Ising model on the three-layer fcc(111) film, with J₁, J₁′, J₁″, J₂, J₃ and J₃″

The infinite three-layer fcc(111) film consists of the integer points (x, y, z) with x − y ≡ z mod 3 and z = 0, 2 (type A) or 1 (type B), with metric R² = x² + xy + y² + 2z². Each site has a spin σ = ±1, and H = Σ J σᵢσⱼ, counting each pair once, with couplings labelled by symmetry class.

class | R² | example | pairs per site
1 | 3 | (0,0,0) to (1,1,0), A–A | 2
1′ | 3 | (0,0,0) to (1,0,1), A–B | 2
1″ | 3 | (1,0,1) to (0,2,1), B–B | 1
2 | 6 | (0,0,0) to (0,2,1), A–B | 2
3 | 9 | (0,0,0) to (2,1,1), A–B | 4
3″ | 9 | (0,0,0) to (0,1,2), A–A, Δz = ±2 | 1

Bound the ground-state energy per site, E₀, for (J₁, J₁′, J₁″, J₂, J₃, J₃″) = (6, 6, 3, 4, 2, 3), (5, 3, 1, 1, 1, 2), (20, 6, 19, 4, 2, −7) and (10, 11, −6, −5, −5, 5).

With spatial averages C = ⟨σᵢσⱼ⟩, the energy per site is E = 2J₁C₁ + 2J₁′C₁′ + J₁″C₁″ + 2J₂C₂ + 4J₃C₃ + J₃″C₃″. An inequality that holds in every state of a small cluster can be averaged over all the cluster's symmetry images. That makes it a linear constraint on these moments in any configuration, periodic or not. Below, a, b, c, … are the values on a cluster's sites, in order, and brackets give the classes of their pairs. Each step adds a constraint that the last optimum violates, and minimizes E again. The steps were picked from a wider search, with the final certificate known.

For (6, 6, 3, 4, 2, 3), E = 12C₁ + 12C₁′ + 3C₁″ + 8C₂ + 8C₃ + 3C₃″. Term by term, E ≥ −46 at the moments (C₁, C₁′, C₁″, C₂, C₃, C₃″) = (−1, −1, −1, −1, −1, −1).
On the right triangle a (0,0,0), b (−2,1,0), c (0,2,1) [ab in class 1; ac in 2; bc in 3], ⟨(a+b+c)²⟩ = 3 + 2C₁ + 2C₂ + 2C₃ ≥ 1, as the sum is odd, so L₁ = 1 + C₁ + C₂ + C₃ ≥ 0. It was −2 at the last optimum; now linear programming gives E ≥ −30 at (−1, −1, −1, −1, 1, −1).
On the equilateral triangle a (0,0,0), b (1,1,0), c (1,0,1) [ab in 1; ac, bc in 1′], (a+b+c)² ≥ 1 gives L₂ = 1 + C₁ + 2C₁′ ≥ 0. It was −2; now E ≥ −22 at (1, −1, −1, −1, −1, −1).
On (0,0,0), (0,2,1), (0,1,2) [bc in 1′; ab in 2; ac in 3″], (a+b+c)² ≥ 1 gives L₃ = 1 + C₁′ + C₂ + C₃″ ≥ 0. It was −2; now E ≥ −58/3 at (−1/3, −1/3, −1, 1/3, −1, −1).
On (1,0,1), (2,1,1), (0,2,1) [all pairs in class 1″], (a+b+c)² ≥ 1 gives L₄ = 1 + 3C₁″ ≥ 0. It was −2; now E ≥ −52/3 at (−1/3, −1/3, −1/3, 1/3, −1, −1).
On (−2,1,0), (1,0,1), (0,2,1) [bc in 1″; ab, ac in 3], (a+b+c)² ≥ 1 gives L₅ = 1 + C₁″ + 2C₃ ≥ 0. It was −4/3; now E ≥ −148/9 at (−7/9, −1/9, −1/3, 1/9, −1/3, −1).
On (2,−1,0), (0,0,0), (1,1,0) [all pairs in class 1], (a+b+c)² ≥ 1 gives L₆ = 1 + 3C₁ ≥ 0. It was −4/3; now E ≥ −46/3 at (−1/3, −1/3, −1/3, −1/3, −1/3, −1/3).
On a (0,0,0), b (1,1,0), c (−1,2,0), d (0,−1,1), e (1,0,1) [ab, ac, bc in 1; ad, ae, be in 1′; de in 1″; ce in 2; bd, cd in 3], ⟨(a+b+c+d+e)²⟩ = 5 + 6C₁ + 6C₁′ + 2C₁″ + 2C₂ + 4C₃ ≥ 1, so L₇ = 2 + 3C₁ + 3C₁′ + C₁″ + C₂ + 2C₃ ≥ 0. It was −4/3; now E ≥ −34/3 at (−1/3, −1/3, 1/3, −1, 1/3, 1/3).
On a (0,0,0), b (1,1,0), c (−1,1,1), d (0,2,1), e (0,1,2) [ab in 1; ac, bd, ce, de in 1′; cd in 1″; ad, bc in 2; ae, be in 3″], ⟨(a+b+c+d+e)²⟩ = 5 + 2C₁ + 8C₁′ + 2C₁″ + 4C₂ + 4C₃″ ≥ 1, so L₈ = 2 + C₁ + 4C₁′ + C₁″ + 2C₂ + 2C₃″ ≥ 0. It was −2/3, but (−1/3, −1/3, 1, −1/3, −1/3, −1/3) still reaches −34/3.
On a (0,0,0), b (1,1,0), c (−1,2,0), d (1,0,1), e (0,1,2) [ab, ac, bc in 1; ad, bd, de in 1′; cd in 2; ae, be, ce in 3″], ⟨(a+b+c+d+e)²⟩ = 5 + 6C₁ + 6C₁′ + 2C₂ + 6C₃″ ≥ 1, so L₉ = 2 + 3C₁ + 3C₁′ + C₂ + 3C₃″ ≥ 0. It was −4/3; now E ≥ −11 at (0, −1/2, 1, −1/2, −1/2, 0).
The certificate is E + 11 = 3L₁ + (1/4)L₂ + (5/4)L₃ + (5/2)L₇ + (1/2)L₈ + (1/4)L₉, in which no term is negative. From above, a search of periodic cells suggests σ = −1 only at (0,0,0), (1,1,0), (0,3,0), (2,0,2), (0,1,2), (3,1,2), with periods (2,2,0), (−2,4,0) (12-site cell). Per cell 12 of 24, 18 of 24, 0 of 12, 18 of 24, 36 of 48 and 6 of 12 pairs are antiparallel, which matches the optimum, so E₀ = −11.
Relative to the ordering energy (a uniformly random configuration’s energy minus this one’s), 11, the gap went 318%, 173%, 100%, 76%, 58%, 49%, 39%, 3.0%, 3.0%, 0, and dropping one constraint reopens it to 27% (L₁), 0.83% (L₃), 21% (L₇), 3.0% (L₈) or 3.0% (L₉). Dropping just L₂ costs nothing. For general couplings the multipliers are 2J₁ − J₁′ + 3J₂ − 6J₃ − J₃″ on L₁, (2J₁ + 3J₁′ − 4J₁″ + 3J₂ − 10J₃ − 3J₃″)/4 on L₂, (7J₁′ + 46J₃ + 5J₃″ − 14J₁ − 8J₁″ − 9J₂)/4 on L₃, (J₁′ + 10J₃ + J₃″ − 2J₁ − 3J₂)/2 on L₇, (2J₁ − J₁′ + 2J₁″ + 3J₂ − 10J₃ − J₃″)/2 on L₈ and (2J₁ − J₁′ − J₂ − 2J₃ + J₃″)/4 on L₉. Varying J₁′ alone, the proof holds for 17/3 ≤ J₁′ ≤ 7. Above 7 the structure is beaten by σ = +1 on type A and σ = −1 on type B, with moments (1, −1, 1, −1, −1, 1).

For (5, 3, 1, 1, 1, 2), E = 10C₁ + 6C₁′ + C₁″ + 2C₂ + 4C₃ + 2C₃″. With L₁ to L₉, E ≥ −7 at (−1/3, −1/3, 1, 1, −1, −1/3).
On (1,1,0), (0,−1,1), (2,0,2) [ab, bc in 3; ac in 3″], (a+b+c)² ≥ 1 gives L₁₀ = 1 + 2C₃ + C₃″ ≥ 0. It was −4/3; now E ≥ −19/3 at (−1/3, −1/3, 1, 0, −1/2, 0).
On (0,0,0), (−1,2,0), (2,1,1) [ab in 1; ac, bc in 3], (a+b+c)² ≥ 1 gives L₁₁ = 1 + C₁ + 2C₃ ≥ 0. It was −1/3; now E ≥ −55/9 at (−1/3, −1/3, 1, −1/3, −1/3, 1/9).
The certificate is E + 55/9 = (10/9)L₆ + (4/3)L₇ + (2/3)L₉ + (2/3)L₁₁ + (1/3)(1 − C₁″). Take σ = −1 only where 3x + z ≡ 0, 2, 5, 6 mod 9 (9-site cell). Per cell 12 of 18, 12 of 18, 0 of 9, 12 of 18, 24 of 36 and 4 of 9 pairs are antiparallel, which matches the optimum, so E₀ = −55/9.
Relative to the ordering energy, 55/9, the gap went 15%, 3.6%, 0, and dropping one constraint reopens it to 36% (L₆), 15% (L₇), 15% (L₉) or 3.6% (L₁₁). The simpler choice of σ = −1 only where x + y ≡ 0 mod 2 (6-site cell) has moments (−1/3, −1/3, −1/3, 1, −1/3, −1/3), so the certificate's nonzero term is 1 − C₁″ = 4/3, and it lies (1/3)·(4/3) = 4/9 above the lower bound.

For (20, 6, 19, 4, 2, −7), E = 40C₁ + 12C₁′ + 19C₁″ + 8C₂ + 8C₃ − 7C₃″. With L₁ to L₁₁, E ≥ −100/3 at (−1/3, −1/3, −1/3, −1, 2/3, 1).
On (0,0,0), (1,1,0), (0,1,2) [ab in 1; ac, bc in 3″], (a+b−c)² ≥ 1 gives L₁₂ = 1 + C₁ − 2C₃″ ≥ 0. It was −4/3; now E ≥ −422/15 at (−1/3, −1/15, −1/3, −13/15, 1/5, 1/3).
On a (0,0,0), b (−2,1,0), c (−1,2,0), d (1,0,1), e (0,2,1) [ab, ac, bc in 1; ad, ce in 1′; de in 1″; ae, cd in 2; bd, be in 3], ⟨(a+b+c+d+e)²⟩ = 5 + 6C₁ + 4C₁′ + 2C₁″ + 4C₂ + 4C₃ ≥ 1, so L₁₃ = 2 + 3C₁ + 2C₁′ + C₁″ + 2C₂ + 2C₃ ≥ 0. It was −4/5; now E ≥ −26 at (−1/3, −1/3, −1/3, −1/3, 1/3, 1/3).
On a (0,0,0), b (1,1,0), c (−1,2,0), d (1,0,1), e (−1,1,1), f (0,2,1), g (0,1,2) [ab, ac, bc in 1; ad, ae, bd, bf, ce, cf, dg, eg, fg in 1′; de, df, ef in 1″; af, be, cd in 2; ag, bg, cg in 3″], ⟨(a+b+c+d+e+f−g)²⟩ = 7 + 6C₁ + 6C₁′ + 6C₁″ + 6C₂ − 6C₃″ ≥ 1, so L₁₄ = 1 + C₁ + C₁′ + C₁″ + C₂ − C₃″ ≥ 0. It was −2/3; now E ≥ −74/3 at (−1/3, 0, −1/3, 0, −1/3, 1/3).
On a (0,0,0), b (1,1,0), c (−1,2,0), d (1,0,1), e (2,1,1), f (0,2,1), g (0,1,2) [ab, ac, bc in 1; ad, bd, be, bf, cf, dg, fg in 1′; de, df, ef in 1″; af, cd, eg in 2; ae, ce in 3; ag, bg, cg in 3″], ⟨(a+b+c+d+e+f−g)²⟩ = 7 + 6C₁ + 6C₁′ + 6C₁″ + 2C₂ + 4C₃ − 6C₃″ ≥ 1, so L₁₅ = 3 + 3C₁ + 3C₁′ + 3C₁″ + C₂ + 2C₃ − 3C₃″ ≥ 0. It was −2/3; now E ≥ −212/9 at (−1/3, −1/9, −1/3, −1/9, −1/9, 1/9).
The certificate is E + 212/9 = (29/9)L₄ + (26/3)L₆ + (1/3)L₇ + 2L₁₃ + 2L₁₄ + (5/3)L₁₅. Take σ = −1 only where 3x + z ≡ 0, 1, 4, 5 mod 9 (9-site cell). Per cell 12 of 18, 10 of 18, 6 of 9, 10 of 18, 20 of 36 and 4 of 9 pairs are antiparallel, which matches the optimum, so E₀ = −212/9.
Relative to the ordering energy, 212/9, the gap went 42%, 19%, 10%, 4.7%, 0, and dropping one constraint reopens it to 27% (L₄), 70% (L₆), 0.47% (L₇), 3.8% (L₁₃), 6.6% (L₁₄) or 4.7% (L₁₅). As C₃ = −1/9 − (1/18)L₄ − (1/6)L₆ − (1/3)L₇ + (1/2)L₁₃ − L₁₄ + (1/3)L₁₅, any configuration within ε of E₀ has −1/9 − ε ≤ C₃ ≤ −1/9 + (1/4)ε.

For (10, 11, −6, −5, −5, 5), E = 20C₁ + 22C₁′ − 6C₁″ − 10C₂ − 20C₃ + 5C₃″. With L₁ to L₁₅, E ≥ −155/3 at (−1/3, −1/3, 1, 1, 1, −1/3).
On the sites of L₁, (a+b−c)² ≥ 1 gives L₁₆ = 1 + C₁ − C₂ − C₃ ≥ 0. It was −4/3; now E ≥ −43 at (1, −1, 1, 1, 1, −1).
On a (2,−1,0), b (0,0,0), c (1,1,0), d (−1,2,0), e (0,−1,1), f (1,0,1), g (−1,1,1), k (0,2,1), l (2,0,2), m (0,1,2), add these lines, whose means follow the arrows:
  2ac + ab + bc + bd + cd + lm → 7C₁
  2(af + cf) + bf + dg + dk + fl + fm + km → 10C₁′
  eg + gk − (ef + fg) → 0, in class 1″
  df − (ae + cg + em) → −2C₂
  −(ak + ce + el + gl) − 2ag → −6C₃
  al + cl + cm + dm → 4C₃″
Over 2¹⁰ states the least sum is −7, so L₁₇ = 7 + 7C₁ + 10C₁′ − 2C₂ − 6C₃ + 4C₃″ ≥ 0. It was −8; now E ≥ −33 at (1, −1, 1, 1, 1, 1).
On a (2,−1,0), b (0,0,0), c (−2,1,0), d (1,1,0), e (−1,2,0), f (0,3,0), g (0,−1,1), k (1,0,1), l (−1,1,1), m (2,1,1), o (0,2,1), add:
  2(ce + ef) + ab + ad + bc + be + de + df → 10C₁
  3(cl + fo) + 2ak + bl + do + el + eo → 12C₁′
  −2(kl + ko + lo) → −6C₁″
  −(ag + am + bo + cg + dl + fm) − 2ek → −8C₂
  −(al + ao + bm + co + dg + eg + em + fl) − 2(ck + fk) → −12C₃
Over 2¹¹ states the least sum is −12, so L₁₈ = 6 + 5C₁ + 6C₁′ − 3C₁″ − 4C₂ − 6C₃ ≥ 0. It was −8; now E ≥ −607/27 at (−1/3, 7/27, 11/27, −1/3, 1, −13/27).
On the sites of L₁₁, (a+b−c)² ≥ 1 gives L₁₉ = 1 + C₁ − 2C₃ ≥ 0. It was −4/3; now E ≥ −569/27 at (−1/3, −1/27, 7/27, 1/3, 1/3, −11/27).
On a (2,−1,0), b (0,0,0), c (1,1,0), d (−1,2,0), e (0,−1,1), f (1,0,1), g (−1,1,1), k (2,1,1), l (0,2,1), m (2,0,2), o (0,1,2), add:
  4ac + 3ab + 2bc + bd + cd → 11C₁
  4af + 3cf + 2(bf + fm) + dg + dl + go + km + lo − (bg + cl) − 2be → 12C₁′
  2(eg + gl) − fl − 2fg − 3ef → −2C₁″
  df − (bl + lm) − 2cg − 4ae → −7C₂
  −(bk + de + dk) − 2(em + gm) − 3(al + ce) − 4ag → −17C₃
  3am + 2cm + do → 6C₃″
  el − gk → 0, in a further class 3‴, with R² = 9
  bm − ao → 0, in a further class 4′, with R² = 12
Over 2¹¹ states the least sum is −13, so L₂₀ = 13 + 11C₁ + 12C₁′ − 2C₁″ − 7C₂ − 17C₃ + 6C₃″ ≥ 0. It was −56/27; now E ≥ −8765/423 at (−1/3, −109/423, 49/141, −3/47, 1/3, −23/423).
On a (2,−1,0), b (0,0,0), c (−2,1,0), d (1,1,0), e (−1,2,0), f (0,3,0), g (1,0,1), k (−1,1,1), l (0,2,1), add:
  3(ab + ad + bc + bd + be + ce + de + df + ef) → 27C₁
  4(ag + ck + fl) + bg + bk + dg + dl + ek + el → 18C₁′
  −3(gk + gl + kl) → −9C₁″
  −2(bl + dk + eg) → −6C₂
  −2(ak + al + cg + cl + fg + fk) → −12C₃
Over 2⁹ states the least sum is −18, so L₂₁ = 6 + 9C₁ + 6C₁′ − 3C₁″ − 2C₂ − 4C₃ ≥ 0. It was −112/141; now E ≥ −61/3 at (−1/3, −1/3, −1/3, 1/3, 1/3, 1/3).
The certificate is E + 61/3 = (1/16)L₂ + (1/12)L₆ + (11/16)L₁₇ + (5/4)L₁₈ + (3/8)L₂₀ + (1/2)L₂₁. Take σ = −1 only where y + 2z ≡ 0, 1 mod 4 (12-site cell). Per cell 16 of 24, 16 of 24, 8 of 12, 8 of 24, 16 of 48 and 4 of 12 pairs are antiparallel, which matches the optimum, so E₀ = −61/3.
Relative to the ordering energy, 61/3, the gap went 154%, 111%, 62%, 11%, 3.6%, 1.9%, 0, and dropping one constraint reopens it to 2.4% (L₁₇), 21% (L₁₈), 3.6% (L₂₀) or 1.9% (L₂₁). Dropping just L₂ or L₆ costs nothing. As C₂ = 1/3 + (21/16)L₂ − (13/12)L₆ − (9/16)L₁₇ − L₁₈ + (3/8)L₂₀ + (3/4)L₂₁, any configuration within ε of E₀ has 1/3 − 13ε ≤ C₂ ≤ 1/3 + 21ε.

The searches whose results were kept took 2 s.